Positive kernels for the spin-1 chain with XX couplings 1/r⁶

Each site n ∈ ℤ has a spin Sₙ of length 1 (ħ = 1), and

H = Σₙ Σᵣ J(r) (SˣₙSˣₙ₊ᵣ + SʸₙSʸₙ₊ᵣ),

with J(r) = 1/r⁶ for every r ≥ 1. Bound the ground-state energy per site, e, with no cut-off on the range.

Bounds are rounded outwards (lower ones down, upper ones up), and each term of a lower bound is rounded down. Gaps and percentages come from the printed numbers.

For a block of ℓ adjacent spins with total spin T, let Q(ℓ) = (Tˣ)² + (Tʸ)² ≥ 0. Summed over positions, it holds each pair at distance r < ℓ with weight 2(ℓ − r), and each [(Sˣₙ)² + (Sʸₙ)²] with weight ℓ. Since J = 1, 1/64, 1/729, 1/4096, 1/15625, 1/46656, … is convex, the numbers a(ℓ) = [J(ℓ − 1) − 2J(ℓ) + J(ℓ + 1)]/2 are positive: a(4) ≈ 0.000474, a(5) ≈ 0.0000688, a(6) ≈ 0.0000148, a(7) ≈ 4.12×10⁻⁶, …. Per site, the sum of a(ℓ)Q(ℓ) over ℓ ≥ 4 is ½G(0) [(Sˣₙ)² + (Sʸₙ)²] + Σᵣ G(r) [SˣₙSˣₙ₊ᵣ + SʸₙSʸₙ₊ᵣ], where G equals J for r ≥ 3 and continues inwards along a straight line, G(2) = 7463/2985984, G(1) = 1805/497664 and G(0) = 14197/2985984. G is called a positive kernel because this operator is nonnegative.

Taking that operator out of H leaves J − G = 495859/497664 at r = 1 and 39193/2985984 at r = 2, and the self-energy −(14197/5971968) [(Sˣₙ)² + (Sʸₙ)²]. This is the sum of the translates of

K = (495859/995328) (Sˣ₁Sˣ₂ + Sʸ₁Sʸ₂ + Sˣ₂Sˣ₃ + Sʸ₂Sʸ₃) + (39193/2985984) (Sˣ₁Sˣ₃ + Sʸ₁Sʸ₃) − (14197/17915904) [(Sˣ₁)² + (Sʸ₁)² + (Sˣ₂)² + (Sʸ₂)² + (Sˣ₃)² + (Sʸ₃)²],

and so at least K's lowest level per site. The sectors of K begin at −1.20871 for total Sᶻ = 0 (7 states), −1.106 for ±1 (6), −0.701 for ±2 (3) and −0.002 for ±3 (1). So e ≥ −1.2088.

A matrix-product state of bond dimension 24, with blocks of over 49 spins bounded piecewise by Cauchy–Schwarz, gives e ≤ −1.102. It has ⟨Q(4)⟩ = 1.38, ⟨Q(5)⟩ = 2.40, ⟨Q(6)⟩ = 1.93, ⟨Q(7)⟩ = 2.89 and ⟨Q(12)⟩ = 3.54. Its Σ a(ℓ)⟨Q(ℓ)⟩ over 4 ≤ ℓ ≤ 49 is 0.00087, which is 0.8% of the gap from −1.102 down to −1.2088.

Using only blocks with ℓ ≥ 6 gives G(0), …, G(4) ≈ 0.000277, 0.000234, 0.000192, 0.000149, 0.000107, so J − G ≈ 0.9998, 0.0154, 0.0012, 0.0001. Sharing each remaining term unevenly among its copies on five spins gives

K = 0.15 (Sˣ₁Sˣ₂ + Sʸ₁Sʸ₂) + 0.35 (Sˣ₂Sˣ₃ + Sʸ₂Sʸ₃) + 0.3498 (Sˣ₃Sˣ₄ + Sʸ₃Sʸ₄) + 0.15 (Sˣ₄Sˣ₅ + Sʸ₄Sʸ₅) + 0.0154 (Sˣ₂Sˣ₄ + Sʸ₂Sʸ₄) + 0.0006 (Sˣ₁Sˣ₄ + Sʸ₁Sʸ₄) + 0.0006 (Sˣ₂Sˣ₅ + Sʸ₂Sʸ₅) + 0.0001 (Sˣ₁Sˣ₅ + Sʸ₁Sʸ₅) + 0.05 [(Sˣ₁)² + (Sʸ₁)²] − 0.05 [(Sˣ₂)² + (Sʸ₂)²] − 0.0001 [(Sˣ₃)² + (Sʸ₃)²] − 0.05 [(Sˣ₄)² + (Sʸ₄)²] + 0.05 [(Sˣ₅)² + (Sʸ₅)²].

The lowest sectors of K begin at −1.1384 for total Sᶻ = 0, −1.120 for ±1, −1.049 for ±2 and −0.875 for ±3. So e ≥ −1.1384 − 0.0004 (rounding of the couplings) = −1.1388.

Below, couplings that fit in a cluster are bounded by minimizing over density matrices with equal left and right marginals. The longer ones are each set to their least value, about −1.414 J(r), or absorbed in a kernel that equals J at those distances. It is the straight line, or an optimized one that may hold any squares of weighted sums of 25 adjacent spins. A gap is the distance to −1.102 as a fraction of |e| ≈ 1.102.

spins | ΣJ beyond the cluster | bond by bond | gap | straight line | gap | optimized | gap | its time
3 | 0.0017 | −1.199 | 8.8% | −1.199 | 8.8% | −1.199 | 8.8% | 0.07 s
4 | 0.00035 | −1.159 | 5.2% | −1.158 | 5.1% | −1.158 | 5.1% | 0.1 s
5 | 0.00010 | −1.137 | 3.2% | −1.137 | 3.2% | −1.137 | 3.2% | 0.5 s

Altogether −1.137 ≤ e ≤ −1.102. The lower bound comes from the table's optimized entry for five spins, by a separate certificate that is not printed. On five spins the treatment of the far bonds hardly matters. The kernels there, and the uncertified means of SˣₙSˣₙ₊ᵣ + SʸₙSʸₙ₊ᵣ, are:

r | J | straight-line G | optimized G | mean with the optimized G | in the trial state
0 | – | 0.000277 | 0.000126 | – | –
1 | 1.0 | 0.000234 | 0.000044 | −1.151 | −1.116
2 | 0.016 | 0.000192 | 0.000020 | 0.999 | 0.923
3 | 0.0014 | 0.000149 | 0.000016 | −0.999 | −0.838
4 | 0.00024 | 0.000107 | 0.000024 | 1.151 | 0.781